Ground state of 13 particles with the logarithmic repulsion −ln r on an oblate spheroid

13 identical classical particles lie on the spheroid ρ² + (z/0.5)² = 1 (ρ is the distance from the z axis). Each of the 78 pairs adds v = −ln r, with r the straight-line distance. Enclose the lowest energy E₀ over all configurations.

Bounds are rounded outwards (lower ones down, upper ones up). Gaps come from the printed bounds.

The tangent in r² at r = 1.47 gives v ≥ 0.11473 − 0.23139r² (rounded outwards). All points lie in a ball of squared radius 1, so Σ_pairs r² ≤ 169, and E₀ ≥ −30.2. A regular 13-gon at ρ = 1 has the distances 0.479, 0.929, 1.326, 1.646, 1.87, 1.985. Unrounded, they give v = 0.736825, 0.0731662, −0.282352, −0.498328, −0.625956, −0.685829, so E₀ ≤ −16.6721.

The best of 600 numerical descents (point group D13h), with its particles grouped by place on the meridian, and with distances and energies from the unrounded positions:
particles | ρ | z | azimuths φ (°) | nearest r | Σv within
13 | 1 | 0 | 0 28 55 83 111 138 166 194 222 249 277 305 332 | 0.479 | −16.67217
The total, verified and rounded up, gives E₀ ≤ −16.6721.

Let K(x, x′) = Σ_m K_m(s, s′) cos m(φ − φ′), s being the place on the meridian. If each K_m is a positive semidefinite form in a few functions of s, then Σ_ij K, with i = j included, is a sum of squares. Subtracting it and sharing the one-body terms among the pairs gives E₀ ≥ 78 min [v − 2K(x, x′) + W(x) + W(x′)] with W = −K(x, x)/12. With functions adapted to the trial configuration above, a semidefinite program picks K at sampled positions, and the minimum is then bounded rigorously on small cells that cover all positions. Its dual, the relaxed optimum, is a pair distribution that no configuration need have. The table gives its (uncertified) particle count and mean z. Gaps are relative to 13a|v′(a)| = 13.0, with a = 0.479 the median nearest distance.
functions for m = 0, 1, … | relaxed optimum | lower bound | gap | seconds
3 1 1 1 | 13 at ≈0 | −20.12 | 27% | 7.2
4 3 1 1 1 | 13 at ≈0 | −18.57 | 15% | 7.2
6 4 3 2 2 1 1 1 | 13 at ≈0 | −16.959 | 2.2% | 8.1
8 6 5 4 4 3 2 2 1 1 1 | 13 at ≈0 | −16.6858 | 0.11% | 11
11 9 8 7 6 5 5 4 3 3 2 2 1 1 | 13 at ≈0 | −16.6763 | 0.032% | 17

A harmonic costs nothing on a thin ring where its own sum vanishes. On the trial's largest row, the unrounded angles give Σ_ij cos m(φ − φ′) = 0, 0, 0, 0, 0, 0, 0, 0, 0, 0, 0, 0, 169 for m = 1 to 13. Most of the best kernel's gap of 0.0042 is lost in passing from sampled positions to whole cells.

In all, −16.6763 ≤ E₀ ≤ −16.6721, a gap of 0.032% against the tangent's 104%.